Delsarte–Yudin bounds for 44 axes on ℝP² with the long-range repulsion −√r

N = 44 undirected axes in ℝ³ act as classical particles. Two at an angle θ have the distance r = sin θ. The energy E sums −√r over all 946 pairs, and E₀ is its minimum.

Bounds are rounded outwards (lower ones down, upper ones up). Gaps come from the printed bounds.

With t = cos²θ, a pair has f(t) = −(1 − t)^(1/4). The zonal polynomials of ℝP² are P₁ = (3t − 1)/2, P₂ = (35t² − 30t + 3)/8, P₃ = (231t³ − 315t² + 105t − 5)/16, P₄ = (6435t⁴ − 12012t³ + 6930t² − 1260t + 35)/128, P₅ = (46189t⁵ − 109395t⁴ + 90090t³ − 30030t² + 3465t − 63)/256, … By the addition theorem, each structure factor S_k = 1 + (1/22) Σ_pairs P_k(t) is a sum of squares. For h = Σ c_k P_k,
E = 968 c₀ − 22 h(1) + Σ_pairs (f − h) + 22 Σ_(k≥1) c_k S_k,
so E₀ ≥ 968 c₀ − 22 h(1) if h ≤ f and c₁, c₂, … ≥ 0.

Where should h touch f? The uniform moments are ⟨t^j⟩ = 1/3, 1/5, 1/7, 1/9, 1/11, 1/13, 1/15, 1/17, … If S₁ to S_m vanished, a particle's 43 partners would have Σ t^j = 44⟨t^j⟩ − 1 = 41/3, 39/5, 37/7, 35/9, 3, 31/13, 29/15, 27/17, … up to j = m. Rule m, the Gauss or Radau quadrature for these sums, puts w partners at each root t of a polynomial. As f's derivatives are nonnegative, its Hermite interpolant there is an h ≤ f. Each has c_k ≥ 0, and proves E₀ ≥ 22 Σ w f. The last column is the rule's own 1 + Σ w P_(m+1)(t), which no real configuration can make negative. All entries are calculated from the unrounded t and w.
m | polynomial | t (w) | f(t) | lower bound | S_(m+1)
1 | 129t − 41 | 0.318 (43) | −0.9088 | −859.8 | −15
2 | t(205t − 117) | 0 (19.05), 0.571 (23.95) | −1.000, −0.8094 | −845.61 | −12
3 | 665t² − 540t + 51 | 0.109 (27.89), 0.703 (15.11) | −0.9715, −0.7383 | −841.51 | −9.8
4 | t(1071t² − 1120t + 225) | 0 (12.1), 0.271 (20.4), 0.775 (10.5) | −1.000, −0.9239, −0.6891 | −840.042 | −7.9
5 | 6699t³ − 8505t² + 2625t − 115 | 0.052 (19.74), 0.403 (15.33), 0.814 (7.93) | −0.9867, −0.8790, −0.6565 | −839.487 | −5.9
6 | t(9867t³ − 14553t² + 5985t − 595) | 0 (8.65), 0.146 (15.88), 0.494 (11.94), 0.835 (6.53) | −1.000, −0.9612, −0.8435, −0.6374 | −839.2914 | −3.5
7 | 12870t⁴ − 21021t³ + 10395t² − 1575t + 35 | 0.027 (14.25), 0.224 (12.81), 0.540 (9.97), 0.843 (5.97) | −0.9933, −0.9385, −0.8236, −0.6299 | −839.2431 | 0.59
At m = 8, the rule has a root outside (0, 1). Rule 7 has S₉ = 9.7, S₁₀ = −3.6, S₁₁ = 0.052, S₁₂ = 0.36, S₁₃ = 0.59.

For an explicit h of degree 4, round the nodes to 0, 0.3, 0.3, 0.8, 0.8 (doubled where h is tangent). Calculated unrounded and shown to 6 decimals, f's divided differences are
order 0: −1, −0.914691, −0.914691, −0.66874, −0.66874
order 1: 0.284363, 0.326675, 0.491902, 0.835925
order 2: 0.141043, 0.330453, 0.688047
order 3: 0.236763, 0.715189
order 4: 0.598033
h = −1 + 0.284363t + 0.141043t(t − 0.3) + 0.236763t(t − 0.3)² + 0.598033t(t − 0.3)²(t − 0.8)
= −1 + 0.2203t + 0.339864t² − 0.600483t³ + 0.598033t⁴
= −0.877929 + 0.29676 P₁ + 0.091258 P₂ + 0.035729 P₃ + 0.011896 P₄.
Here f − h = t(t − 0.3)²(t − 0.8)² f⁽⁵⁾(ξ)/120 ≥ 0, h(1) = −0.44229 and E₀ ≥ −840.11.

Rule 7 violates S₁₀ ≥ 0. Linear programs go further, with h ≤ f proved in interval arithmetic.
degree | k > 7 held at S_k ≈ 0 | nearest shells t (w) with w ≥ 0.01, uncertified | lower bound | next S_k ≤ −0.002 (k ≤ 24) | seconds
10 | 10 | 0.238 (11.94), 0.545 (9.72), 0.843 (5.93) | −839.2409 | S₁₁ = −3.7 | 0.05
11 | 10, 11 | 0.286 (8.05), 0.553 (9.15), 0.844 (5.87) | −839.2379 | S₁₂ = −3.4 | 0.04
12 | 10, 11, 12 | 0.386 (4.48), 0.568 (7.9), 0.845 (5.8) | −839.2352 | S₁₃ = −2.7 | 0.06
13 | 10, 11, 12, 13 | 0.459 (5.18), 0.589 (5.85), 0.845 (5.73) | −839.2334 | S₁₄ = −1.3 | 0.06
24 | 10, 11, 12, 13, 14, 17, 20, 21, 22 | 0.488 (5.94), 0.603 (4.52), 0.845 (5.71) | −839.2328 | – | 0.1

The best of 1000 numerical descents has, numerically, the point group C2h, 25 kinds of site and the Delaunay coordinations 5 (×9), 6 (×32), 7 (×3), with t from 2×10⁻⁵ to 0.877. Its verified energy gives −839.2328 ≤ E₀ ≤ −839.2111. Random positions average −826.82, so the correlation energy (the amount that the upper bound saves) is 12.39. Relative to the correlation energy, the gap is 166% at degree 1, 52% at 2, 19% at 3, 6.7% at 4, 2.2% at 5, 0.65% at 6, 0.26% at 7, 0.24% at 10, 0.22% at 11, 0.19% at 12, 0.18% at 13 and 0.18% at 24.

Of the remaining gap of 0.0217, Σ (f − h) supplies 48.1% (all shares are uncertified, and from unrounded values). Here the trial's pairs are assigned to the relaxed optimum's nearest shell in t, for the first 7 of 9:
r | partners, relaxed | partners, trial | share of gap
0.393 | 5.71 | 5.86 | 45.7%
0.630 | 4.52 | 4.41 | 2.1%
0.716 | 5.94 | 6.5 | 0.3%
0.846 | 2.92 | 2.5 | under 0.1%
0.875 | 5.72 | 5.32 | under 0.1%
0.927 | 4.97 | 5.86 | under 0.1%
0.975 | 4.69 | 3.86 | under 0.1%
The S_k supply 51.9%, with 15.2% from those that the next table leaves out. Forbidding P_k at degree 24 adds the last column to the relative gap. A 0 means zero within the solvers' tolerance.
k | c_k | relaxed S_k | trial S_k | share of gap | loss
1 | 0.303 | 0 | 4.4×10⁻⁶ | 0.1% | 721%
2 | 0.100 | 0 | 0.00011 | 1.1% | 137%
5 | 0.00963 | 0 | 0.0076 | 7.5% | 5.2%
6 | 0.00352 | 0 | 0.015 | 5.3% | 1.7%
7 | 0.000830 | 0 | 0.086 | 7.3% | 0.43%
8 | 0 | 2.1 | 2.8 | 0% | 0
9 | 0 | 5.4 | 3.7 | 0% | 0
10 | 0.000185 | 0 | 0.41 | 7.7% | 0.048%
11 | 0.000262 | 0 | 0.29 | 7.7% | 0.039%

No slack term can exceed the gap, so a ground state has every r ≥ 0.2 (by interval bounds on the last f − h; the trial's least is 0.351) and S₁ ≤ 0.0217/(22c₁) ≤ 0.0033.